A renormalized lower bound for the spin-½ XYZ chain

Each site n ∈ ℤ has a spin Sₙ of length ½ (ħ = 1), and

H = Σₙ [−SˣₙSˣₙ₊₁ − 0.25 SʸₙSʸₙ₊₁ + 0.5 SᶻₙSᶻₙ₊₁].

Bound the ground-state energy per site, e, by consistent marginals that a matrix-product tensor compresses.

Bounds are rounded outwards (lower ones down, upper ones up). Gaps come from the printed numbers.

Take the matrix-product state with A(↑) = [[5, −2], [2, 0]] and A(↓) = [[5, 2], [−2, 0]]. On the entries 11, 12, 22 of a symmetric M, its transfer map M → ΣAMAᵀ is [[50, 0, 8], [0, −8, 0], [8, 0, 0]], with leading eigenvalue 25 + √689 ≈ 51.25. Contracting with the fixed point [[0.865, 0], [0, 0.135]] (shown rounded) on both sides gives ⟨SˣₙSˣₙ₊₁⟩ = 0.2268, ⟨SʸₙSʸₙ₊₁⟩ = 0.0743 and ⟨SᶻₙSᶻₙ₊₁⟩ = −0.0743, so e ≤ −0.2825. Bond dimension χ = 32 gives e ≤ −0.28418. The best product state found has −0.25000, which puts the correlation energy at about 0.03418. Gaps to −0.28418, in brackets below, are fractions of that.

Minimizing the energy over density matrices of a window whose left and right marginals agree gives e ≥ −0.438 on 2 sites (450%), −0.308 on 3 (70%), −0.308 on 4 (70%), −0.2922 on 5 (23%), −0.2922 on 6 (23%), −0.2876 on 7 (10%) and −0.2876 on 8 (10%), the last in 11 s.

Beyond six sites, keep only ω = (1⊗W⊗1)ρ(1⊗W⊗1)ᵀ, of side 4χ², where W sends the inner spins to the product of their matrices: ↑↑ → [[21, −10], [10, −4]], ↑↓ → [[29, 10], [10, 4]], ↓↑ → [[29, −10], [−10, 4]], ↓↓ → [[21, 10], [−10, −4]], and so on. If R and L multiply in one more spin's matrix on the right and on the left, the next length's ω′ ⪰ 0 has tr_right ω′ = (1⊗R)ω(1⊗R)ᵀ and tr_left ω′ = (L⊗1)ω(L⊗1)ᵀ. The state is also averaged over the rotation by π about z and the rotation by π about x, which the six-site ρ must respect. The true state meets all these conditions whatever the tensor, so each entry below is a lower bound on e. A column ends when it stalls, closes the gap or grows costly.

sites | side of ρ | the tensor above | a χ = 3 tensor with energy −0.28406 | a χ = 4 tensor with energy −0.28414
8 | 256 | −0.2876 (10%), 0.1 s | −0.2876 (10%), 0.4 s | −0.2876 (10%), 2 s
12 | 4096 | −0.2866 (7.1%), 0.2 s | −0.28509 (2.7%), 1 s | −0.28503 (2.5%), 12 s
16 | 65536 | −0.2866 (7.1%), 0.3 s | −0.28463 (1.3%), 3 s | −0.28449 (0.91%), 20 s
24 | 2²⁴ | not run | −0.28450 (0.94%), 4 s | −0.28433 (0.44%), 39 s
32 | 2³² | not run | −0.28449 (0.91%), 6 s | not run

Compression leaves a gap of 0.00015 at best in this table, 23 times smaller than the 0.00342 of eight full sites. A random χ = 2 tensor gives −0.2888 (14%) on 12 sites. Altogether −0.28433 ≤ e ≤ −0.28418. The lower bound comes from the table's entry for 24 sites and χ = 4, and the upper from the state with χ = 32, by separate certificates that are not printed.

uncertified mean | optimum on 24 sites, χ = 4 | a trial state of large χ
SˣₙSˣₙ₊₁ | 0.2171 | 0.2178
SʸₙSʸₙ₊₁ | 0.0867 | 0.0857
SᶻₙSᶻₙ₊₁ | −0.0912 | −0.0900